A quantum dot of 21 unit cubes in three layers

Layer 1:
· · · A ·
· · B C D
E F G H ·

Layer 2:
· · · · ·
· I J K L
M N O P Q

Layer 3:
· · · · ·
· · R · ·
S T U · ·

Layers are stacked along z, with x to the right and y up the page. Bound the lowest eigenvalue λ of the continuum −∇² in the union of A to U, with ψ = 0 on its surface. Which shared faces matter most to the lower bound?

Bounds are rounded outwards (lower ones down, upper ones up). Gaps and losses come from the printed bounds.

Enlarging the dot lowers λ, so the enclosing 5×3×3 box gives λ ≥ π²(1/25 + 1/9 + 1/9) ≥ 2.588. The ball of the same volume 21, with a radius just under 1.7115, lies lower too (Faber–Krahn), so λ ≥ π²/1.7115² ≥ 3.369. Along a wall-to-wall chord of length ℓ, the kinetic energy is at least π²/ℓ² per unit probability. Summed over the axis-parallel chords through a point, 1/ℓ² is 1/25 + 1/9 + 1/4 = 361/900 in N and O; 1/16 + 1/9 + 1/4 = 61/144 in G, H and J; 1/9 + 1/9 + 1/4 = 17/36 in B, C and U; 1/25 + 1/4 + 1/4 = 27/50 in P; 1/16 + 1/4 + 1/4 = 9/16 in K and L; 1/25 + 1/9 + 1 = 259/225 in M; and no less in A, D, E, F, I, Q, R, S and T. So λ ≥ 361π²/900 ≥ 3.958.

A plane section, which costs at least its own lowest level (certified separately), can replace two of the chords. Each cube then pays for its section and for the chord normal to it.

normal | sections and their lower bounds | a cheapest cube | λ ≥
x | BGJORU 3.56; ACHKP 4.69; FINT 8.10; DLQ 9.58; EMS 10.96 | O: 3.56 + π²/25 | 3.95
y | EFGHMNOPQSTU 1.93; BCDIJKLR 3.35; A 19.73 | H: 1.93 + π²/9 | 3.02
z | IJKLMNOPQ 3.05; ABCDEFGH 4.16; RSTU 9.35 | J: 3.05 + π²/9 | 4.14

The inscribed 2×2×2 box BCGHJKOP gives λ ≤ 3π²/4 ≤ 7.403. A better trial state mixes the normalized ground states of four boxes, each extended by zero: u₁ on BCGHJKOP (2×2×2, level 7.403), u₂ on EFGMNOSTU (3×1×3, level 12.07), u₃ on IJKLNOPQ (4×2×1, level 12.96) and u₄ on BGJORU (1×2×3, level 13.44). Where they overlap, (∫uᵢuⱼ, ∫∇uᵢ·∇uⱼ) is (0.0907, 0.00696) for u₁u₂; (0.509, 2.83) for u₁u₃; (0.486, 2.94) for u₁u₄; (0.189, 0.625) for u₂u₃; (0.214, 1.01) for u₂u₄; (0.415, 1.74) for u₃u₄. These are rounded to the safe side, and ψ = 10u₁ + 2u₂ + 2u₃ + u₄ has ∫ψ² ≥ 146.736 and ∫|∇ψ|² ≤ 1042.1384, so λ ≤ 7.103.

Hersch's method gives each shared face its own number p, and adds p∫ψ² over that face to the energy on one side and −p∫ψ² on the other, which changes nothing in total. Each cube then separates into intervals with these Robin coefficients at their ends (∞ at walls), and λ is at least the lowest cube's level. The table gives each interval's two coefficients and its ground state, with rounded constants and coordinates measured within the cube, and adds up the exact levels, each rounded down.

cube | x ends: ground state | y | z | level ≥
A | (∞, ∞): sin(πx) | (−3.7, ∞): sinh(3.70(1−y)) | (∞, ∞): sin(πz) | 9.86 − 13.66 + 9.86 = 6.06
B | (∞, −0.1): sin(1.50x) | (−0.2, ∞): sin(1.43(1−y)) | (∞, −0.5): sin(1.17z) | 2.26 + 2.05 + 1.35 = 5.66
C | (0.1, 2.3): sin(1.18(1−x) + 0.47) | (0.3, 3.7): sin(1.41(1−y) + 0.37) | (∞, −0.1): sin(1.50z) | 1.39 + 2.00 + 2.26 = 5.65
D | (−2.3, ∞): sinh(2.25(1−x)) | (∞, ∞): sin(πy) | (∞, −0.6): sin(1.05z) | −5.06 + 9.86 + 1.10 = 5.90
E | (∞, −1.9): sinh(1.80x) | (∞, ∞): sin(πy) | (∞, −1.3): sinh(0.978z) | −3.24 + 9.86 − 0.96 = 5.66
F | (1.9, −1.8): sinh(1.80x + 1.8) | (∞, ∞): sin(πy) | (∞, −1.3): sinh(0.978z) | −3.24 + 9.86 − 0.96 = 5.66
G | (1.8, 0): cos(1.04(1−x)) | (∞, 0.2): sin(1.69y) | (∞, −0.3): sin(1.35z) | 1.09 + 2.85 + 1.82 = 5.76
H | (0, ∞): cos(πx/2) | (∞, −0.3): sin(1.35y) | (∞, −0.5): sin(1.17z) | 2.46 + 1.82 + 1.35 = 5.63
I | (∞, −1.9): sinh(1.80x) | (−1.3, ∞): sinh(0.978(1−y)) | (∞, ∞): sin(πz) | −3.24 − 0.96 + 9.86 = 5.66
J | (1.9, 0.5): cos(1.32x − 0.96) | (−0.2, ∞): sin(1.43(1−y)) | (0.5, 2.3): sin(1.38(1−z) + 0.54) | 1.75 + 2.05 + 1.90 = 5.70
K | (−0.5, 1.5): sin(0.432(1−x) + 0.28) | (0.2, ∞): sin(1.69(1−y)) | (0.1, ∞): sin(1.63(1−z)) | 0.18 + 2.85 + 2.66 = 5.69
L | (−1.5, ∞): sinh(1.29(1−x)) | (0.9, ∞): sin(1.99(1−y)) | (0.6, ∞): sin(1.88(1−z)) | −1.66 + 3.97 + 3.53 = 5.84
M | (∞, −2.5): sinh(2.46x) | (∞, ∞): sin(πy) | (1.3, 1.3): cos(1.46z − 0.73) | −6.08 + 9.86 + 2.12 = 5.90
N | (2.5, −1.1): sinh(0.968x + 0.41) | (∞, 1.3): sin(2.12y) | (1.3, 1.5): cos(1.50z − 0.71) | −0.94 + 4.49 + 2.24 = 5.79
O | (1.1, 0.5): cos(1.16x − 0.76) | (∞, 0.2): sin(1.69y) | (0.3, 1.8): cos(1.22z − 0.24) | 1.35 + 2.85 + 1.48 = 5.68
P | (−0.5, 2.1): sin(0.596(1−x) + 0.28) | (∞, −0.2): sin(1.43y) | (0.5, ∞): sin(1.84(1−z)) | 0.35 + 2.05 + 3.37 = 5.77
Q | (−2.1, ∞): sinh(2.03(1−x)) | (∞, −0.9): sin(0.542y) | (∞, ∞): sin(πz) | −4.12 + 0.29 + 9.86 = 6.03
R | (∞, ∞): sin(πx) | (−0.7, ∞): sin(0.921(1−y)) | (−2.3, ∞): sinh(2.25(1−z)) | 9.86 + 0.84 − 5.06 = 5.64
S | (∞, −1.9): sinh(1.80x) | (∞, ∞): sin(πy) | (−1.3, ∞): sinh(0.978(1−z)) | −3.24 + 9.86 − 0.96 = 5.66
T | (1.9, −1.6): sinh(1.59x + 1.2) | (∞, ∞): sin(πy) | (−1.5, ∞): sinh(1.29(1−z)) | −2.53 + 9.86 − 1.66 = 5.67
U | (1.6, ∞): sin(2.20(1−x)) | (∞, 0.7): sin(1.92y) | (−1.8, ∞): sinh(1.68(1−z)) | 4.83 + 3.68 − 2.82 = 5.69

Hence λ ≥ 5.63, set by H, which beats the planes' 4.14. Subdividing tightens this. Each row below uses the optimal p on its grid for the lower bound, and Rayleigh–Ritz with piecewise triquadratic functions for the upper one. Graded parts grow as 1:3:5 from both ends.

parts per side | numbers p | functions | lower | upper | gap/upper | time
1 | 33 | 69 | 5.71 | 6.34 | 9.9% | 20 ms
2 equal | 384 | 907 | 5.85 | 6.23 | 6.1% | 80 ms
4 equal | 3552 | 8919 | 6.00 | 6.19 | 3.1% | 1.2 s
4 graded | 3552 | 8919 | 6.05 | 6.18 | 2.1% | 1.4 s
6 graded | 12528 | 32099 | 6.106 | 6.169 | 1.0% | 15 s

The undivided cubes give 5.715 with optimal p. Here one face at a time is held at p = 0, a plain Neumann cut, and the others are re-optimized.

face | size of its best p | λ ≥ | loss
J–R | 2.31 | 5.464 | 0.251
A–C | 3.75 | 5.484 | 0.231
O–U | 1.76 | 5.496 | 0.219
I–J | 1.92 | 5.511 | 0.204
C–D | 2.34 | 5.572 | 0.143
N–O | 1.12 | 5.574 | 0.141
F–G | 1.82 | 5.622 | 0.093
P–Q | 2.16 | 5.630 | 0.085
I–N | 1.27 | 5.634 | 0.081
K–L | 1.54 | 5.638 | 0.077
N–T | 1.55 | 5.662 | 0.053
O–P | 0.52 | 5.664 | 0.051
B–J | 0.51 | 5.668 | 0.047
F–N | 1.27 | 5.672 | 0.043

No other face costs more than the last row.